Lehmann's bounds on four ¹Σ⁺ levels of BHe₂⁷⁺ (line with spacings R and 3R/2, R = 0.8 bohr)

Two electrons move in the continuum around fixed nuclei: B, He(1) and He(2) lie on a line in that order, with spacings R and 3R/2, where R = 0.8. In atomic units Ĥ = h₁ + h₂ + 1/r₁₂, with h = −∇²/2 − 5/r_B − 2/r_He(1) − 2/r_He(2). Energies omit the nuclear repulsion, 10/0.8 + 4/1.2 + 10/2 ≈ 20.833. The point group is C∞v, of whose rotations about the z axis only multiples of 45° are used to sort the states. In the sector ¹Σ⁺ (totally symmetric), the levels are E₀ ≤ E₁ ≤ …, with each multiplet counted once. Enclose the lowest few together.

Energy bounds are rounded outwards (lower ones and ρ down, upper ones up), and certified gaps are rounded up. Heights above E₀ and their percentages come from the printed bounds.

The states of h below −1.89 are counted by the eigenvalues above 1 of its Birman–Schwinger kernel. Expanding that in 1950 Sturmians, with a bound on the rest, shows that eigenvalue number 31 is at most 0.974, so there are only 30: 10×σ + 6×π + 3×δ + φ. Gaussian orbitals |i⟩ approximate those, and 4×σ + 2×π more allow for correlation. Bounds on their residuals prove h ≥ Σ eᵢ|i⟩⟨i| − 1.89(1 − P), where P projects on all 38. These are the main ones used below, with their radius about the centre of charge, their mean inverse distance from each kind of centre (which shows where they sit) and their e:

orbital | √⟨r²⟩ | ⟨1/r_B⟩ | ⟨1/r_He(1)⟩ | ⟨1/r_He(2)⟩ | e
1σ | 0.688 | 4.95 | 1.31 | 0.51 | −16.067
2σ | 0.669 | 1.44 | 2.55 | 0.84 | −8.627
3σ | 1.38 | 0.73 | 1.03 | 2.01 | −5.961
4σ | 1.4 | 1.35 | 0.77 | 0.50 | −5.340
5σ | 1.6 | 0.86 | 1.04 | 0.57 | −3.974
6σ | 1.6 | 0.85 | 0.88 | 1.06 | −3.363
7σ | 2.5 | 0.54 | 0.56 | 0.58 | −2.898

Without repulsion a configuration has its bare energy, the sum of its e. A state with an electron outside P is only known to lie above −16.067 − 1.89 = −17.957, a ceiling on every bound from these orbitals. Bazley's projection restores part of the repulsion: by Cauchy–Schwarz, 1/r₁₂ is at least the operator that is (Q r₁₂ Q)⁻¹ on a set Q of configurations and 0 elsewhere, so that replacement lowers every level.

Alone in Q, a configuration is lifted by 1/⟨r₁₂⟩, which is less than its true ⟨1/r₁₂⟩, while the others stay at their bare energies. The lowest few are:

sector | configuration | bare | ⟨r₁₂⟩ | bare + 1/⟨r₁₂⟩ | ⟨1/r₁₂⟩
¹Σ⁺ | (1σ)² | −16.067 − 16.067 = −32.134 | 0.4432 | −29.88 | 3.09
¹Σ⁺ | 1σ 2σ | −16.067 − 8.627 = −24.694 | 0.9262 | −23.61 | 1.47
¹Σ⁺ | 1σ 3σ | −16.067 − 5.961 = −22.028 | 1.773 | −21.46 | 0.756
¹Σ⁺ | 1σ 4σ | −16.067 − 5.340 = −21.407 | 1.118 | −20.51 | 1.27
¹Σ⁺ | 1σ 5σ | −16.067 − 3.974 = −20.041 | 1.473 | −19.36 | 0.871
¹Σ⁺ | 1σ 6σ | −16.067 − 3.363 = −19.430 | 1.822 | −18.88 | 0.834
¹Σ⁺ | 1σ 7σ | −16.067 − 2.898 = −18.965 | 2.420 | −18.55 | 0.539

That projection supplies a ρ ≤ Eₙ. Take the lowest n Ritz functions ψ of K correlated Gaussians, with upper bounds λ and residuals r = (Ĥ − λ)ψ. If their matrix of (Ĥ − x)(Ĥ − ρ) has k negative eigenvalues, then at least k levels lie between x and ρ, so Eₙ₋ₖ > x. That is Lehmann's bound. Even with half its kinetic energy, h is certified to stay above −32. So with T the electrons' kinetic energy and any s > 0, Ĥ + c ≥ (T + s)/2 for c = 64 + s/2. Dividing the product by Ĥ + c gives a weighted bound, in which (ρ + c)μ takes the place of ‖r‖² when x is near λ, for a certified μ ≥ 2⟨r|(T + s)⁻¹|r⟩. For comparison, "one by one" estimates the gap from applying that to single functions from the top down, each taking as its ρ the better of the result for the level above and Bazley's bound on it.

¹Σ⁺ has 14·15/2 (σ⊗σ) + 8·9/2 (π⊗π) + 3·4/2 (δ⊗δ) + 1·2/2 (φ⊗φ) = 148 configurations. With Q made from the lowest orbitals:

orbitals | size of Q | E₀ ≥ | E₁ ≥ | E₂ ≥ | E₃ ≥ | E₄ ≥
1 | 1 | −29.878 | −24.694 | −22.028 | −21.407 | −20.041
2 | 3 | −29.831 | −23.572 | −22.028 | −21.407 | −20.041
4 | 4 | −29.824 | −23.569 | −22.028 | −21.407 | −20.041
5 | 7 | −29.819 | −23.522 | −21.410 | −21.407 | −20.041
8 | 13 | −29.765 | −23.518 | −21.409 | −20.450 | −20.041
12 | 25 | −29.751 | −23.490 | −21.369 | −20.443 | −19.333
18 | 47 | −29.735 | −23.485 | −21.364 | −20.405 | −19.320
30 | 83 | −29.728 | −23.476 | −21.356 | −20.402 | −19.304
34 | 113 | −29.636 | −23.460 | −21.347 | −20.334 | −19.294
38 | 148 | −29.479 | −23.387 | −21.312 | −20.298 | −19.266

Take n = 4, ρ = −19.266, s = 20 and c = 74. In brackets is each Ritz value's gap to its weighted lower bound, with both rounded outwards:

K | λ₀ | λ₁ | λ₂ | λ₃ | seconds
8 | −28.713 (26.174) | −22.585 (22.208) | −20.536 (15.263) | −19.747 (13.854) | 0.4
16 | −29.085 (2.978) | −23.113 (7.172) | −21.061 (8.091) | −20.098 (7.007) | 0.8
32 | −29.173 (0.257) | −23.262 (1.220) | −21.223 (2.007) | −20.188 (2.640) | 1.9
64 | −29.190 (0.036) | −23.303 (0.164) | −21.262 (0.440) | −20.224 (0.496) | 4.9
128 | −29.1926 (0.0049) | −23.309 (0.021) | −21.270 (0.042) | −20.227 (0.070) | 15
256 | −29.19298 (0.00051) | −23.3096 (0.0019) | −21.2712 (0.0047) | −20.2282 (0.0073) | 53

At K = 256, the certified gaps compare with the estimates from the matrix's diagonal alone:

level | ‖r‖²/(ρ − λ) | unweighted gap | μ(ρ + c)/(ρ − λ) | weighted gap | one by one
E₀ | 9.56/9.92698 ≈ 0.96 | 1.1 | 9.16×10⁻⁵·54.734/9.92698 ≈ 0.00051 | 0.00051 | 0.00079
E₁ | 6.45/4.0436 ≈ 1.6 | 3.4 | 0.000137·54.734/4.0436 ≈ 0.0019 | 0.0019 | 0.0036
E₂ | 6.52/2.0052 ≈ 3.3 | 3.7 | 0.000169·54.734/2.0052 ≈ 0.0046 | 0.0047 | 0.0088
E₃ | 6.23/0.9622 ≈ 6.5 | 4.3 | 0.000126·54.734/0.9622 ≈ 0.0072 | 0.0073 | 0.0072

level | leading configurations (uncertified) | best enclosure | height above E₀
E₀ | (1σ)² 98% | [−29.19349, −29.19298] | —
E₁ | 1σ 2σ 96% | [−23.3115, −23.3096] | [5.88148, 5.88389] (±0.020%)
E₂ | 1σ 3σ 95% | [−21.2759, −21.2712] | [7.91708, 7.92229] (±0.033%)
E₃ | 1σ 4σ 94% | [−20.2355, −20.2282] | [8.95748, 8.96529] (±0.044%)